Is there a complete gap above band 4 of a tetragonal lattice with space group P4/n?

An atom in the infinite continuum has H = −∇² + V with

V = 4 sin x sin y cos z − 1.5 [sin(2x + y) sin z + sin(x − 2y) sin z].

The coordinates are the phases bᵢ·r of the cell's reciprocal basis, so ∇² = ∂x² + ∂y² + 0.75∂z², with energies in units of ħ²b₁²/2m. Reciprocal vectors G = (h, j, l) have integer entries, and |G|² = h² + j² + 0.75l². Bound Δ = min E₅(k) − max E₄(k), over the whole Brillouin zone of the primitive cell.

Bounds are rounded outwards (lower ones down, upper ones up), and squared distances are rounded up. Percentages and bounds on Δ come from the printed numbers, unless marked “before rounding” or “by slope”.

Term by term V ≥ −(4×1 + 1.5×2) = −7, and subdividing the cell proves V ≥ v = −5.01. Treated as separate oscillators (uncertified), the wells give Δ ≈ 2.2.

well at (in units of π) | per primitive cell | V | curvatures κ | quanta √(2κ) | lowest level
(1/2, 1/2, 1.20) | 2 | −5.00 | 3.75, 7.70, 7.70 | 2.74, 3.92, 3.92 | 0.29
(1/2, 3/2, 0) | 2 | −4.00 | 3.00, 4.00, 4.00 | 2.45, 2.83, 2.83 | 0.06

Symmetry and time reversal leave 1/8 of the zone, a polyhedron with corners Γ = (0, 0, 0), Z = (0, 0, 1/2), M = (1/2, 1/2, 0), M′ = (1/2, −1/2, 0), A = (1/2, 1/2, 1/2) and A′ = (1/2, −1/2, 1/2), where |k|² ≤ 11/16. Plane waves up to a cutoff give upper bounds. On the rest H(k) ≥ d(G) = (|G| − |k|max)² − 5.01. If every d exceeds 0.6, subtracting Σ V|G⟩⟨G|V/(d − 0.6) over them (Schur) gives a lower matrix, whose levels below 0.6 are lower bounds at every k. Where a coarse search puts the edges, the two matrices give:

G² up to | waves | least d | E₄ at Z | E₅ at Γ
3 | 29 | (√4 − 0.829)² − 5.01 ≈ −3.6 | ≤ −0.064, no lower bound | ≤ 0.751, no lower bound
5.75 | 81 | (√6.75 − 0.829)² − 5.01 ≈ −1.9 | ≤ −0.430, no lower bound | ≤ 0.309, no lower bound
9.75 | 147 | (√10 − 0.829)² − 5.01 ≈ 0.4 | ≤ −0.508, no lower bound | ≤ 0.230, no lower bound
14.75 | 277 | (√15.75 − 0.829)² − 5.01 ≈ 4.8 | [−0.555, −0.543] | [0.202, 0.214]
20 | 455 | (√20.75 − 0.829)² − 5.01 ≈ 8.9 | [−0.5480, −0.5464] | [0.2077, 0.2108]

With 455 waves, the symmetry points and corners show that Δ ≤ 0.211 + 0.548 = 0.759:

k | levels for V = 0 | lower bands, roughly | E₄ | E₅
Γ | 0, 3/4 (×2), 1 (×4) | −0.92, −0.66, −0.64 | [−0.550, −0.547] | [0.207, 0.211]
Z | 3/16 (×2), 19/16 (×8) | −0.84, −0.77, −0.66 | [−0.548, −0.546] | [0.457, 0.462]
X = (1/2, 0, 0) | 1/4 (×2), 1 (×4) | −0.80, −0.79, −0.61 | [−0.610, −0.608] | [0.392, 0.397]
R = (1/2, 0, 1/2) | 7/16 (×4), 23/16 (×8) | −0.75, −0.75, −0.67 | [−0.668, −0.665] | [0.432, 0.436]
M | 1/2 (×4), 5/4 (×8) | −0.75, −0.75, −0.66 | [−0.661, −0.658] | [0.478, 0.483]
A | 11/16 (×8) | −0.74, −0.74, −0.65 | [−0.656, −0.652] | [0.365, 0.369]

In between, use that H(k) − |k|² is affine in k. Cut the domain into eight cells and freeze the four lowest states of each centre. Their top Ritz value is at least E₄ and convex in k, so the corners prove E₄ ≤ −0.303:

corners (worst 6 cells) | top Ritz value there
Γ, M, A, (1/2, 0, 1/4) | −0.303, −0.509, −0.486, −0.503
Γ, (1/2, 0, 1/4), M′, A′ | −0.304, −0.502, −0.510, −0.485
Γ, Z, A, A′ | −0.344, −0.438, −0.322, −0.322
Γ, M, M′, (1/2, 0, 1/4) | −0.356, −0.336, −0.337, −0.573
Γ, (1/2, 0, 1/4), (1/2, 0, 1/2), (1/4, −1/4, 1/4) | −0.360, −0.586, −0.555, −0.550
Γ, (1/2, 0, 1/4), (1/4, 1/4, 1/4), (1/2, 0, 1/2) | −0.360, −0.586, −0.550, −0.555

For E₅, cut the domain afresh, and in each cell add to the lower matrix a large multiple of the projector on the centre's four lowest states. That has rank four, so the least eigenvalue μ is still at most E₅. For any point c, μ − |k − c|² is concave in k, so its least value at the corners bounds the whole cell. With rounded entries this gives E₅ ≥ −0.043:

corners (worst 6 cells) | μ there | c | squared distance to c | least difference
Γ, Z, (1/2, 0, 1/2), A′ | 0.078, 0.445, 0.376, 0.205 | (0.2, −0.2, 0.2) | 0.110, 0.148, 0.198, 0.248 | −0.043
Γ, (1/2, 0, 1/4), A, (1/2, 0, 1/2) | 0.114, 0.396, 0.220, 0.380 | (0.21, 0.21, 0.21) | 0.122, 0.130, 0.232, 0.192 | −0.012
Γ, (1/2, 0, 1/4), (1/2, 0, 1/2), A′ | 0.114, 0.398, 0.389, 0.224 | (0.21, −0.21, 0.21) | 0.122, 0.130, 0.192, 0.232 | −0.008
Γ, M, A, (1/2, 0, 1/4) | 0.169, 0.402, 0.220, 0.384 | (0.23, 0.23, 0.23) | 0.146, 0.186, 0.201, 0.127 | 0.019
Γ, (1/2, 0, 1/4), M′, A′ | 0.170, 0.393, 0.408, 0.221 | (0.23, −0.23, 0.23) | 0.146, 0.127, 0.186, 0.201 | 0.020
Γ, M, M′, (1/2, 0, 1/4) | 0.201, 0.327, 0.360, 0.365 | (0.36, 0.02, 0) | 0.130, 0.250, 0.290, 0.067 | 0.070

Conversely, E₄ ≥ −0.5480 at Z and E₅ ≤ 0.2108 at Γ, so Δ ≤ 0.7588. The slack is the distance to that, as a share of its size. Now bisect the worst cell repeatedly, each half keeping its parent's bound if that is better. Here the corner values and distances aren't rounded. For comparison, the last column uses only that √(E + 5.01) has slope at most 1 in k, with at least as many cells.

cells | max E₄ ≤ | min E₅ ≥ | Δ ≥ | slack | time | Δ ≥, by slope
3 + 3 | −0.108 | −0.123 | −0.015 | 102% | 0.7 s | −4.971
8 + 8 | −0.303 | −0.037 | 0.266 | 65% | 2.2 s | −3.258
40 + 40 | −0.470 | 0.191 | 0.661 | 13% | 14 s | −1.556
200 + 200 | −0.539 | 0.207 | 0.746 | 1.7% | 70 s | −0.506
800 + 200 | −0.5464 | 0.2077 | 0.7541 | 0.62% | 100 s | 0.019

So 0.7541 ≤ Δ ≤ 0.7588, and the gap is complete. Before rounding, the cutoff's uncertainty in the two levels behind the upper bound makes up nearly all of this interval. The cells that could still hold the edges are too spread out to locate them. The oscillator estimate is about 2.9 times the gap.

The same proof at other depths gives:

V scaled by | max E₄ | min E₅ | Δ
0.25 | [0.872, 0.889] | [0.725, 0.734] | [−0.164, −0.138]
0.5 | [0.459, 0.471] | [0.611, 0.613] | [0.140, 0.154]
0.75 | [−0.020, −0.012] | [0.437, 0.442] | [0.449, 0.462]
1 | [−0.5480, −0.5464] | [0.2077, 0.2108] | [0.7541, 0.7588]

The gap opens between 0.25 and 0.5 times this depth.